A spin-1 Coulomb problem with Rashba coupling, in an in-plane Zeeman field

In effective atomic units, H = ½p² + 2(S_xp_y − S_yp_x) − 0.1S_x − 1/r, with spin-1 matrices S. Enclose E, the lowest level with even parity under x → −x combined with 2S_x² − 1, in the 2D continuum.

Bounds, including intermediate ones, are rounded outwards (lower ones down, upper ones up), and each ε up to which W ≥ 0 is proved is rounded down. Gaps and percentages come from the printed numbers.

Without the attraction, H₀ has the lowest band ½p² − √((2p_y − 0.1)² + (2p_x)²). At its minimum the spin lies along the field, and the energy is E₀ = −2²/2 − 0.1 = −2.1. Below, a label (m, spin) stands for its normalized projection on the mirror sector, so that m = 0 with +1 has the spinor (|+1⟩ + |−1⟩)/√2.

Absorbing the coupling into a matrix gauge field costs at most (4 + 4)/2, so the diamagnetic inequality gives E ≥ −2 − 4 − 0.1 = −6.1. Giving 0.245p² to the attraction puts its lowest level in this sector, n = 1/2, at −2/0.49. Then the band of H₀ − 0.245p² starts at −2²/1.02 − 0.1 ≥ −4.022. Together, E ≥ −8.104. From above, the trial function e^(−λr) with n, m, spin = 1/2, 0, 0 has ⟨H⟩ = 0.5λ² − 2λ, and λ = 2 gives E ≤ −2.

To prove E ≥ ε, show that H − ε has no negative eigenvalue. For a share t of the kinetic energy, write H − ε = [t(p² + λ²)/2 − 1/r] + W. The bracket is diagonal in the Sturmians, which are Coulomb functions with the common exponent λ and ⟨1/r⟩ = 1. Its entries are tλn − 1, with n = radial nodes + |m| + ½, so only the first few are negative. If W ≥ 0, then W ≥ WP(PWP)⁻¹PW for any projector P (Aronszajn), and with P on a few Sturmians that leaves a finite matrix.

Now P takes all Sturmians with n ≤ N. The upper bound is Rayleigh–Ritz's in the same shells, with its own λ, and both are checked in interval arithmetic.
N | functions | λ | t | lower | upper | gap/binding | seconds, given λ
1/2 | 2 | 3.5 | 0.38 | −5.66 | −2.1 | 1.2 | 0.009
3/2 | 7 | 3 | 0.39 | −5.19 | −4.80 | 0.13 | 0.009
5/2 | 15 | 3 | 0.38 | −5.072 | −5.000 | 0.024 | 0.009
9/2 | 40 | 3 | 0.38 | −5.04895 | −5.0473 | 5.6e-4 | 0.01
13/2 | 77 | 3 | 0.38 | −5.048435 | −5.048402 | 1.1e-5 | 0.01
19/2 | 155 | 3 | 0.38 | −5.048423983 | −5.048423896 | 3.0e-8 | 0.03
The binding energy obeys 2.948423896 ≤ E₀ − E ≤ 2.948423983, and relative gaps use its lower end. The earlier lower bounds fall short of the best upper one by 36% (diamagnetic inequality) and 104% (shared kinetic energy).

Keeping only the lowest angular momenta, at N = 13/2 and the same λ, with t searched afresh:
max abs(m) | its weight in ψ at N = 19/2 (uncertified) | lower | upper
0 | 0.6657 | −5.57 | −2.0
1 | 0.3334 | −5.0505 | −5.0448
2 | 8.4e-4 | −5.048435 | −5.048401
3 | 2.3e-7 | −5.048435 | −5.048402
4 | 5.0e-11 | −5.048435 | −5.048402

At N = 13/2 and λ = 3, a small t leaves more Sturmians with tλn < 1, and a large t makes W ≥ 0 fail sooner:
t | 1/(tλ) | W ≥ 0 is proved up to ε = | lower
0.04 | 8.33 | −2.364 | none found
0.1 | 3.33 | −2.773 | −5.04866
0.2 | 1.67 | −3.500 | −5.048488
0.38 | 0.877 | −5.036 | −5.048435
0.68 | 0.490 | −9.410 | −9.42

The best Ritz function's moments (uncertified), with the first trial's in brackets, are ⟨1/r⟩ ≈ 4.74 (4.00), ⟨r⟩ ≈ 0.399 (0.500), ⟨S_xp_y − S_yp_x⟩ ≈ −2.66 (0) and ⟨S_x⟩ ≈ 0.185 (0).

Other levels, bounded the same way:
sector | level | lower | upper | level − E ≥ | ≤
odd mirror parity | 1 | −4.2668 | −4.2667 | 0.7816 | 0.7818

The sector's lowest level of H + gS_x is concave in g, and its slope is the mean ⟨S_x⟩. So the chords between lower bounds at ±g and E ≤ −5.048423896 enclose that mean.
g | lower at g | lower at −g | mean ≥ | ≤
0.03 | −5.043680995 | −5.054759593 | 0.158 | 0.212
0.003 | −5.047877017 | −5.048986887 | 0.1822 | 0.1877
0.0003 | −5.048368568 | −5.048479558 | 0.1844 | 0.1856